Which solvable potential comes closest to a linear potential with an exponential centre in five dimensions?

In the continuum in five dimensions, H = −∇² + V(r) (ħ = 1, mass ½), with V(r) = r + e^(−r). With n radial nodes, bound the levels (n = 0, ℓ = 1), (n = 1, ℓ = 0), (n = 0, ℓ = 2) and (n = 2, ℓ = 0) by pointwise comparison with solvable potentials. Errors, in brackets, are relative to the kinetic energy.

Bounds are rounded outwards (lower ones down, upper ones up). Errors and the gap come from the printed numbers.

Let U be V plus the centrifugal term. If U − W ≥ c everywhere, min–max puts each level above c plus W's level, and U − W ≤ c puts it below. Each c is proved in interval arithmetic, for rounded parameters. Only some of the forms tried are listed. On each side the last is the best, leaving aside any that barely improves on a simpler one. Errors are measured from the middle of the node count's interval.

For n = 0, ℓ = 1, U = r + e^(−r) + 6/r², and a validated node count gives 4.32582 < E < 4.32583, with a kinetic energy near 1.36.
- The Coulomb form, W = s(s − 1)/r² − b/r, has the level −b²/(2n + 2s)². With s = 3 and b = 6.69: W = 6/r² − 6.69/r and U − W ≥ 5.244, tightest at r ≈ 2.7. Adding −(6.69/6)² ≈ −1.243 gives E ≥ 4.00 (24%).
- The Pöschl–Teller form, W = α²s(s − 1)/sinh²(αr) − α²b(b + 1) sech²(αr), has the level −α²(b − s − 2n)² if b > s + 2n. With α = 0.18, s = 2.92 and b = 14.1: W = 0.18164736/sinh²(0.18r) − 6.898284 sech²(0.18r) and U − W ≥ 8.3679, tightest at r ≈ 1.8 and 3.7. Adding −(0.18·11.18)² ≈ −4.04975 gives E ≥ 4.3181 (0.57%).
- From below, the search found no gain from moving s away from 3 in the Coulomb form.
- The oscillator form, W = s(s − 1)/r² + b²r², has the level b(4n + 2s + 1). With s = 3 and b = 0.4: W = 6/r² + 0.16r² and U − W ≤ 1.61, tightest at r ≈ 3.0. Adding 0.4·7 ≈ 2.8000 gives E ≤ 4.410 (6.2%).
- The trigonometric Rosen–Morse form, W = s(s − 1)α²/sin²(αr) − bα cot(αr), has the level −b²/(2n + 2s)² + α²(n + s)² inside a wall at π/α. With α = 0.36, s = 3.93 and b = 7.37: W = 1.49233104/sin²(0.36r) − 2.6532 cot(0.36r) and U − W ≤ 3.2287, tightest at r ≈ 1.9 and 3.7. Adding 1.4148² − (7.37/7.86)² ≈ 1.1225 gives E ≤ 4.352 (1.9%).
- From above, the search found no gain from moving s away from 3 in the oscillator form.
The gap is 2.5%. This is how far the two best curves lie from U:
r | 1.4 | 2 | 2.8 | 3.8 | 4.7
probability inside r | 2% | 14% | 48% | 86% | 98%
Pöschl–Teller, below | 0.0174 | 0.0010 | 0.0058 | 0.0004 | 0.0356
trigonometric Rosen–Morse, above | 0.1088 | 0.0006 | 0.0150 | 0.0007 | 0.0856

For n = 1, ℓ = 0, U = r + e^(−r) + 2/r², and a validated node count gives 4.9760 < E < 4.9761, with a kinetic energy near 1.58.
- Coulomb, with s = 2 and b = 6.73: W = 2/r² − 6.73/r and U − W ≥ 5.259, tightest at r ≈ 2.7. Adding −(6.73/6)² ≈ −1.258 gives E ≥ 4.00 (62%).
- Pöschl–Teller, with α = 0.18, s = 1.94 and b = 14.4: W = 0.05908464/sinh²(0.18r) − 7.185024 sech²(0.18r) and U − W ≥ 8.4964, tightest at r ≈ 4.2. Adding −(0.18·10.46)² ≈ −3.5449 gives E ≥ 4.951 (1.6%).
- Oscillator, with s = 2 and b = 0.373: W = 2/r² + 0.139129r² and U − W ≤ 1.826, tightest at r ≈ 3.5. Adding 0.373·9 ≈ 3.357 gives E ≤ 5.19 (14%).
- Trigonometric Rosen–Morse, with α = 0.39, s = 2.84 and b = 5.69: W = 0.79481376/sin²(0.39r) − 2.2191 cot(0.39r) and U − W ≤ 3.3814, tightest at r ≈ 1.3 and 4.3. Adding 1.4976² − (5.69/7.68)² ≈ 1.6939 gives E ≤ 5.076 (6.3%).

For n = 0, ℓ = 2, U = r + e^(−r) + 12/r², and a validated node count gives 5.09816 < E < 5.09817, with a kinetic energy near 1.64.
- Coulomb, with s = 4 and b = 9.95: W = 12/r² − 9.95/r and U − W ≥ 6.35, tightest at r ≈ 3.2. Adding −(9.95/8)² ≈ −1.547 gives E ≥ 4.80 (18%).
- Pöschl–Teller, with α = 0.15, s = 3.84 and b = 18.7: W = 0.245376/sinh²(0.15r) − 8.288775 sech²(0.15r) and U − W ≥ 10.06, tightest at r ≈ 4.3. Adding −(0.15·14.86)² ≈ −4.96844 gives E ≥ 5.0915 (0.41%).
- Oscillator, with s = 4 and b = 0.372: W = 12/r² + 0.138384r² and U − W ≤ 1.835, tightest at r ≈ 3.5. Adding 0.372·9 ≈ 3.3480 gives E ≤ 5.183 (5.2%).
- Trigonometric Rosen–Morse, with α = 0.3, s = 5.18 and b = 10.8: W = 1.948716/sin²(0.3r) − 3.24 cot(0.3r) and U − W ≤ 3.7863, tightest at r ≈ 2.4 and 4.3. Adding 1.554² − (10.8/10.36)² ≈ 1.3282 gives E ≤ 5.115 (1.0%).

For n = 2, ℓ = 0, U = r + e^(−r) + 2/r², and a validated node count gives 6.2794 < E < 6.2795, with a kinetic energy near 2.03.
- Pöschl–Teller, with α = 0.15, s = 1.92 and b = 19.5: W = 0.039744/sinh²(0.15r) − 8.994375 sech²(0.15r) and U − W ≥ 10.3845, tightest at r ≈ 1.3 and 5.5. Adding −(0.15·13.58)² ≈ −4.1494 gives E ≥ 6.235 (2.2%).
- Oscillator, with s = 2 and b = 0.335: W = 2/r² + 0.112225r² and U − W ≤ 2.24, tightest at r ≈ 4.4. Adding 0.335·13 ≈ 4.355 gives E ≤ 6.60 (16%).
- Trigonometric Rosen–Morse, with α = 0.33, s = 3.09 and b = 7.63: W = 0.70328709/sin²(0.33r) − 2.5179 cot(0.33r) and U − W ≤ 4.198, tightest at r ≈ 1.3 and 5.4. Adding 1.6797² − (7.63/10.18)² ≈ 2.260 gives E ≤ 6.46 (8.9%).

By these comparisons, the step from (n = 0, ℓ = 1) up to (n = 1, ℓ = 0) is between 0.59 and 0.76, which proves their order.